Which solvable potential comes closest to a Jaffe halo?

In the continuum in three dimensions, H = −½∇² + V(r) (ħ = 1, unit mass), with V(r) = −10 ln(1 + 1/r). With n radial nodes, bound the levels (n = 0, ℓ = 3), (n = 2, ℓ = 1), (n = 0, ℓ = 4) and (n = 0, ℓ = 6) by pointwise comparison with solvable potentials. Errors, in brackets, are relative to the binding energy.

Bounds are rounded outwards (lower ones down, upper ones up). Errors and the gap come from the printed numbers.

Let U be V plus the centrifugal term. If U − W ≥ c everywhere, min–max puts each level above c plus W's level, and U − W ≤ c puts it below. Each c is proved in interval arithmetic, for rounded parameters. Only some of the forms tried are listed. On each side the last is the best, leaving aside any that barely improves on a simpler one. Errors are measured from the middle of the node count's interval.

For n = 0, ℓ = 3, U = −10 ln(1 + 1/r) + 6/r², and a validated node count gives −2.04286 < E < −2.04285.
- The Coulomb form, W = ½[s(s − 1)/r² − b/r], has the level ½[−b²/(2n + 2s)²]. With s = 4 and b = 13.9: W = 6/r² − 6.95/r and U − W ≥ −0.5885, tightest at r ≈ 2.3. Adding ½[−(13.9/8)²] ≈ −1.5095 gives E ≥ −2.098 (2.7%).
- The Pöschl–Teller form, W = ½[α²s(s − 1)/sinh²(αr) − α²b(b + 1) sech²(αr)], has the level ½[−α²(b − s − 2n)²] if b > s + 2n. With α = 0.41, s = 3.02 and b = 5.47: W = 0.51273862/sinh²(0.41r) − 2.974605145 sech²(0.41r) and U − W ≥ −1.5571, tightest at r ≈ 1.6 and 3.1. Adding ½[−(0.41·2.45)²] ≈ −0.5045 gives E ≥ −2.062 (0.94%).
- From below, the search found no gain from moving s away from 4 in the Coulomb form.
- Pöschl–Teller, with α = 0.28, s = 4 and b = 10.9: W = 0.4704/sinh²(0.28r) − 5.084632 sech²(0.28r) and U − W ≤ 0.007, tightest at r ≈ 2.6 and ∞. Adding ½[−(0.28·6.9)²] ≈ −1.866 gives E ≤ −1.85 (9.4%).
- Kratzer, with s = 4.76 and b = 19.2: W = 8.9488/r² − 9.6/r and U − W ≤ 0.0083, tightest at r ≈ 2.0. Adding ½[−(19.2/9.52)²] ≈ −2.0338 gives E ≤ −2.025 (0.87%).
- The trigonometric Rosen–Morse form, W = ½[s(s − 1)α²/sin²(αr) − bα cot(αr)], has the level ½[−b²/(2n + 2s)² + α²(n + s)²] inside a wall at π/α. With α = 0.11, s = 4.51 and b = 16.9: W = 0.095772105/sin²(0.11r) − 0.9295 cot(0.11r) and U − W ≤ −0.40842, tightest at r ≈ 1.7 and 3.3. Adding ½[0.4961² − (16.9/9.02)²] ≈ −1.63216 gives E ≤ −2.0405 (0.12%).
The gap is 1.1%. This is how far the two best curves lie from U:
r | 1.2 | 1.8 | 2.5 | 3.4 | 4.5
probability inside r | 2% | 16% | 49% | 84% | 98%
Pöschl–Teller, below | 0.0638 | 0.0047 | 0.0068 | 0.0043 | 0.0756
trigonometric Rosen–Morse, above | 0.0141 | 0.0002 | 0.0008 | 0.00005 | 0.0046

For n = 2, ℓ = 1, U = −10 ln(1 + 1/r) + 1/r², and a validated node count gives −1.7685 < E < −1.7684.
- Coulomb, with s = 2 and b = 13.9: W = 1/r² − 6.95/r and U − W ≥ −0.589, tightest at r ≈ 2.3. Adding ½[−(13.9/8)²] ≈ −1.509 gives E ≥ −2.10 (19%).
- Pöschl–Teller, with α = 0.51, s = 1.32 and b = 6.57: W = 0.05493312/sinh²(0.51r) − 6.468023745 sech²(0.51r) and U − W ≥ −1.758, tightest at r ≈ 0.53 and 3.7. Adding ½[−(0.51·1.25)²] ≈ −0.203 gives E ≥ −1.97 (11%).
- Pöschl–Teller, with α = 0.18, s = 2 and b = 14.4: W = 0.0324/sinh²(0.18r) − 3.592512 sech²(0.18r) and U − W ≤ 0.004, tightest at r ≈ 4.0 and ∞. Adding ½[−(0.18·8.4)²] ≈ −1.143 gives E ≤ −1.13 (36%).
- Kratzer, with s = 3.2 and b = 18.7: W = 3.52/r² − 9.35/r and U − W ≤ 0.006, tightest at r ≈ 1.5 and ∞. Adding ½[−(18.7/10.4)²] ≈ −1.617 gives E ≤ −1.61 (9.0%).
- Trigonometric Rosen–Morse, with α = 0.17, s = 2.59 and b = 14.4: W = 0.059506545/sin²(0.17r) − 1.224 cot(0.17r) and U − W ≤ −0.8052, tightest at r ≈ 0.63 and 4.2. Adding ½[0.7803² − (14.4/9.18)²] ≈ −0.9259 gives E ≤ −1.731 (2.1%).

For n = 0, ℓ = 4, U = −10 ln(1 + 1/r) + 10/r², and a validated node count gives −1.472386 < E < −1.472385.
- Coulomb, with s = 5 and b = 15.3: W = 10/r² − 7.65/r and U − W ≥ −0.3288, tightest at r ≈ 3.3. Adding ½[−(15.3/10)²] ≈ −1.1705 gives E ≥ −1.500 (1.9%).
- Pöschl–Teller, with α = 0.29, s = 3.69 and b = 6.68: W = 0.417392505/sinh²(0.29r) − 2.15726592 sech²(0.29r) and U − W ≥ −1.10638, tightest at r ≈ 2.3 and 4.3. Adding ½[−(0.29·2.99)²] ≈ −0.37593 gives E ≥ −1.4824 (0.68%).
- Pöschl–Teller, with α = 0.21, s = 5 and b = 12.9: W = 0.441/sinh²(0.21r) − 3.9537855 sech²(0.21r) and U − W ≤ 0.024, tightest at r ≈ 3.5. Adding ½[−(0.21·7.9)²] ≈ −1.376 gives E ≤ −1.35 (8.3%).
- Kratzer, with s = 5.71 and b = 19.6: W = 13.44705/r² − 9.8/r and U − W ≤ 0.00685, tightest at r ≈ 3.0. Adding ½[−(19.6/11.42)²] ≈ −1.47282 gives E ≤ −1.4659 (0.44%).
- Trigonometric Rosen–Morse, with α = 0.066, s = 5.51 and b = 18: W = 0.0541235178/sin²(0.066r) − 0.594 cot(0.066r) and U − W ≤ −0.203599, tightest at r ≈ 2.5. Adding ½[0.36366² − (18/11.02)²] ≈ −1.267863 gives E ≤ −1.47146 (0.063%).

For n = 0, ℓ = 6, U = −10 ln(1 + 1/r) + 21/r², and a validated node count gives −0.854562 < E < −0.854561.
- Coulomb, with s = 7 and b = 17: W = 21/r² − 8.5/r and U − W ≥ −0.12519, tightest at r ≈ 5.7. Adding ½[−(17/14)²] ≈ −0.73724 gives E ≥ −0.8625 (0.93%).
- Pöschl–Teller, with α = 0.17, s = 5.06 and b = 8.88: W = 0.29685502/sinh²(0.17r) − 1.26776208 sech²(0.17r) and U − W ≥ −0.64703, tightest at r ≈ 4.3 and 7.1. Adding ½[−(0.17·3.82)²] ≈ −0.21086 gives E ≥ −0.8579 (0.39%).
- Pöschl–Teller, with α = 0.12, s = 7 and b = 17.6: W = 0.3024/sinh²(0.12r) − 2.356992 sech²(0.12r) and U − W ≤ 0.0125, tightest at r ≈ 6.3. Adding ½[−(0.12·10.6)²] ≈ −0.8090 gives E ≤ −0.796 (6.9%).
- Kratzer, with s = 7.58 and b = 19.8: W = 24.9382/r² − 9.9/r and U − W ≤ 0, tightest at r = ∞. Adding ½[−(19.8/15.16)²] ≈ −0.85291 gives E ≤ −0.8529 (0.19%).
- Trigonometric Rosen–Morse, with α = 0.025, s = 7.47 and b = 19.1: W = 0.01510340625/sin²(0.025r) − 0.23875 cot(0.025r) and U − W ≤ −0.054573, tightest at r ≈ 8.2. Adding ½[0.18675² − (19.1/14.94)²] ≈ −0.799776 gives E ≤ −0.85434 (0.026%).

By these comparisons, the step from (n = 0, ℓ = 3) up to (n = 2, ℓ = 1) is between 0.07 and 0.34, which proves their order.